Temple and Schur bounds for Cr₄ as a square with coupled diagonals

All 4 sites are Cr³⁺ (s = 3/2). H = Σ J Sᵢ·Sⱼ over 6 bonds (model values, cm⁻¹):
J = 12 on 1–3
J = 10 on 2–4
J = 4 on 1–2, 1–4, 3–4
J = 3 on 2–3
Bound E(S), the lowest energy of total spin S, and find the ground state's spin.

Bounds are rounded outwards (lower ones down, upper ones up), and the terms of Schur's sum are rounded up. Errors and differences come from the printed numbers.

With S(…) summing spins, H is H₀ = 12 S₁·S₃ + 10 S₂·S₄ + 4 S(1,3)·S(2,4) plus V = −S₂·S₃. If S(1,3) and S(2,4) have spins a and b, H₀ has Kambe's levels ε = 4 a(a+1) + 3 b(b+1) + 2 S(S+1) − 82.5. Also −S₂·S₃ ≥ −(3/2)×(3/2) = −2.25.

By Weyl, a sector's nth level is at least its nth ε − 2.25; ρ is this bound for n = 2. Its first Kambe state has ⟨H⟩ = η ≥ E, where each bond of V adds J × projection factors × the dot product of the groups it joins. V's squared elements w to other states follow from 6j symbols, and only nonzero ones are listed. Temple gives E ≥ η − Σw/(ρ − η) if η < ρ. The Schur complement gives E ≥ L if L < ρ and Σ w/(ε − 2.25 − L) ≤ η − L.

S = 0, 4 multiplets: (a, b) = (0, 0) at ε = −82.5, (1, 1) at −68.5, (2, 2) at −40.5, (3, 3) at 1.5.
  η = −82.5 + 0 = −82.5, and ρ = −70.75.
  To (1, 1) at −68.5: w = 75/16 = 4.6875
  Temple: E ≥ −82.5 − 4.6875/11.75 ≥ −82.899.
  Schur: L = −82.887 works, as 4.6875/12.137 ≤ 0.3863 ≤ 0.387.

S = 1, 9 multiplets: (a, b) = (0, 1) at ε = −72.5, (1, 0) at −70.5, (1, 1) at −64.5, (1, 2) at −52.5, …
  η = −72.5 + 0 = −72.5, and ρ = −72.75.
  To (1, 0) at −70.5: w = 25/16 = 1.5625
  To (1, 1) at −64.5: w = 5/8 = 0.625
  To (1, 2) at −52.5: w = 5/2 = 2.5
  Temple fails, as η ≥ ρ.
  Schur: L = −73.984 works, as 1.5625/1.234 + 0.625/7.234 + 2.5/19.234 ≤ 1.2663 + 0.0864 + 0.13 = 1.4827 ≤ 1.484.

Diagonalization certifies −82.81753 ≤ E(0) ≤ −82.81752. Errors from that upper end, relative to η − E ≈ −82.5 + 82.81752 = 0.31752, with Schur and Ritz keeping the lowest Kambe states exactly:
  Weyl: ≥ −84.75 (609%)
  Temple: ≥ −82.899 (26%)
  1 state: ≥ −82.887 (22%), ≤ −82.5 (100%)
  2 states: ≥ −82.81764 (0.038%), ≤ −82.8163 (0.38%)
  3 states: ≥ −82.81753 (<0.01%), ≤ −82.81752 (<0.01%)
Second-order perturbation theory, −82.5 − 4.6875/14 ≈ −82.835, is too low by 5.5% of η − E.

For other spins Weyl gives E(2) ≥ −58.75 from (1, 1), E(3) ≥ −34.75 from (1, 2), E(4) ≥ −2.75 from (2, 2), and no less for the rest. So S = 0 is lowest, by between −73.984 + 82.81752 = 8.83352 and −72.5 + 82.81753 = 10.31753 cm⁻¹.